Rydberg blockade on a king's graph with vacancies (15 atoms), at detuning Δ = 2

15 atoms sit on a square grid of spacing 1 (dots are empty):
  1  2  3  .  4
  5  6  7  .  8
  .  9 10 11 12
 13 14  . 15  .
A radius of 1.6 blockades 30 pairs. No such pair may be doubly excited. In units of half the Rabi frequency, H = −Σ σˣᵢ − Δk on the allowed configurations, where k counts excited atoms and Δ = 2. Bound the lowest energy E₀.

Bounds, including those on Hψ/ψ, ⟨k⟩ and the cliques' levels, are rounded outwards (lower ones down, upper ones up). Widths come from the printed bounds.

Keeping the blockade only inside the cliques {1,5}, {2,3,6,7}, {4,8}, {9,13,14}, {10}, {11,12,15} enlarges the space, which can only lower the energy. Each clique is then a superatom whose drive grows as √size, with lowest level −(2 + √(4 + 4×4))/2 > −3.237, −(2 + √(4 + 4×3))/2 = −3, −(2 + √(4 + 4×2))/2 > −2.733 and −(2 + √(4 + 4×1))/2 > −2.415, so E₀ ≥ −3.237 − 2×3 − 2×2.733 − 2.415 = −17.118.

Off-diagonal elements are ≤ 0, so E₀ ≥ min Hψ/ψ for any ψ > 0 (Barta). The N(k) configurations with k excitations leave at most F(k) atoms free to be excited. Take ψ = 1.11ᵏ. Then Hψ/ψ (last column) is lowest for an excited set that leaves the most free:
k | N | such a set | its free atoms | F | −k/1.11 − 2k − 1.11F ≥
0 | 1 | {} | {1…15} | 15 | −16.65
1 | 15 | {4} | {1,2,3,5,6,7,9…15} | 13 | −17.34
2 | 75 | {4,12} | {1,2,3,5,6,7,9,10,13,14} | 10 | −16.91
3 | 157 | {1,3,4} | {9…15} | 7 | −16.48
4 | 138 | {1,3,4,12} | {9,10,13,14} | 4 | −16.05
5 | 44 | {3,4,10,12,13} | {1,5} | 2 | −16.73
6 | 2 | {1,3,4,10,12,13} | {} | 0 | −17.41
So this ψ gives E₀ ≥ −17.41. From above, ψ = 1.6ᵏ weights the rows by N×2.56ᵏ ≈ 1, 38.4, 492, 2634, 5927, 4838, 563. The unrounded weights give ⟨k⟩ ≥ 4.153, so E₀ ≤ −(2 + 2/1.6)⟨k⟩ ≤ −13.49.

Now let ψ be any function of k. Barta gives E₀ ≥ −16.61 if every ratio r(k) = ψ(k+1)/ψ(k) has F(k)r(k) ≤ 16.61 − 2k − k/r(k−1). Rounding each down:
  r(0) = 16.61/15 → 1.107
  r(1) = (16.61 − 2 − 1/1.107)/13 → 1.054
  r(2) = (16.61 − 4 − 2/1.054)/10 → 1.071
  r(3) = (16.61 − 6 − 3/1.071)/7 → 1.115
  r(4) = (16.61 − 8 − 4/1.115)/4 → 1.255
  r(5) = (16.61 − 10 − 5/1.255)/2 → 1.312
and finally 16.61 − 12 − 6/1.312 ≈ 0.037 ≥ 0. This is a tridiagonal eigenproblem with squared off-diagonals (k+1)F(k) = 15, 26, 30, 28, 20, 12. Rayleigh's upper bound replaces F(k) by its mean (k+1)N(k+1)/N(k), giving 15, 2²×75/15 ≈ 20.0, 3²×157/75 ≈ 18.8, 4²×138/157 ≈ 14.1, 5²×44/138 ≈ 7.97, 6²×2/44 ≈ 1.64.

Or each excited atom brings its own factor:
atoms | neighbours | factor | true occupation ≈
4 | 4: {8} | 1.75 | 0.84
13 | 13: {9,14} | 1.63 | 0.83
1 | 1: {2,5,6} | 1.31 | 0.40
3 | 3: {2,6,7} | 1.69 | 0.83
8 | 8: {4,11,12} | 0.82 | 0.004
12 | 12: {8,11,15} | 1.63 | 0.82
14 | 14: {9,10,13} | 0.81 | 0.01
15 | 15: {10,11,12} | 0.8 | 0.01
5 | 5: {1,2,6,9} | 1.31 | 0.38
2 | 2: {1,3,5,6,7} | 0.3 | 0.004
11 | 11: {7,8,10,12,15} | 0.53 | 0.01
7 | 7: {2,3,6,9,10,11} | 0.77 | 0.01
9 | 9: {5,6,7,10,13,14} | 0.52 | 0.003
10 | 10: {6,7,9,11,14,15} | 1.63 | 0.80
6 | 6: {1,2,3,5,7,9,10} | 0.25 | 0.0003
Of the 432 configurations, none is worse than the first of these three:
  {3,4,5,10,12,13} excited, none free: −12 − 1/1.69 − 1/1.75 − 1/1.31 − 3/1.63 ≥ −15.767
  {1,3,4,10,12,13} excited, none free: −12 − 1/1.31 − 1/1.69 − 1/1.75 − 3/1.63 ≥ −15.767
  {5,7,8,14,15} excited, none free: −10 − 1/1.31 − 1/0.77 − 1/0.82 − 1/0.81 − 1/0.8 ≥ −15.767
So E₀ ≥ −15.767, against −17.41 with one factor.

Barta's and Rayleigh's bounds, each optimized separately, with parameters counted after symmetry and widths relative to the 2.8717 that driving provably gains below −12:
  ψ(k), from the two tridiagonal eigenvalues (6 parameters): [−16.6007, −13.6621], 102%
  a factor per excited atom (15 parameters): [−15.7601, −14.8640], 31%
  × a function of k (20 parameters, 0.1 s): [−15.3620, −14.8657], 17%
  × a factor per free atom (31 parameters, 0.3 s): [−14.9434, −14.8711], 2.5%
  × pair factors at distance 2 in the blockade graph (59 parameters, 0.5 s): [−14.9163, −14.8712], 1.6%
  eigenvector (all 432 configurations): [−14.8718, −14.8717]

Eigenvectors also give E₀ ≥ −13.6633 at Δ = 1.75 and −16.1287 at 2.25. By concavity in Δ, the ground state's ⟨k⟩ lies between 4(14.8717 − 13.6633) = 4.8336 and 4(16.1287 − 14.8717) = 5.028.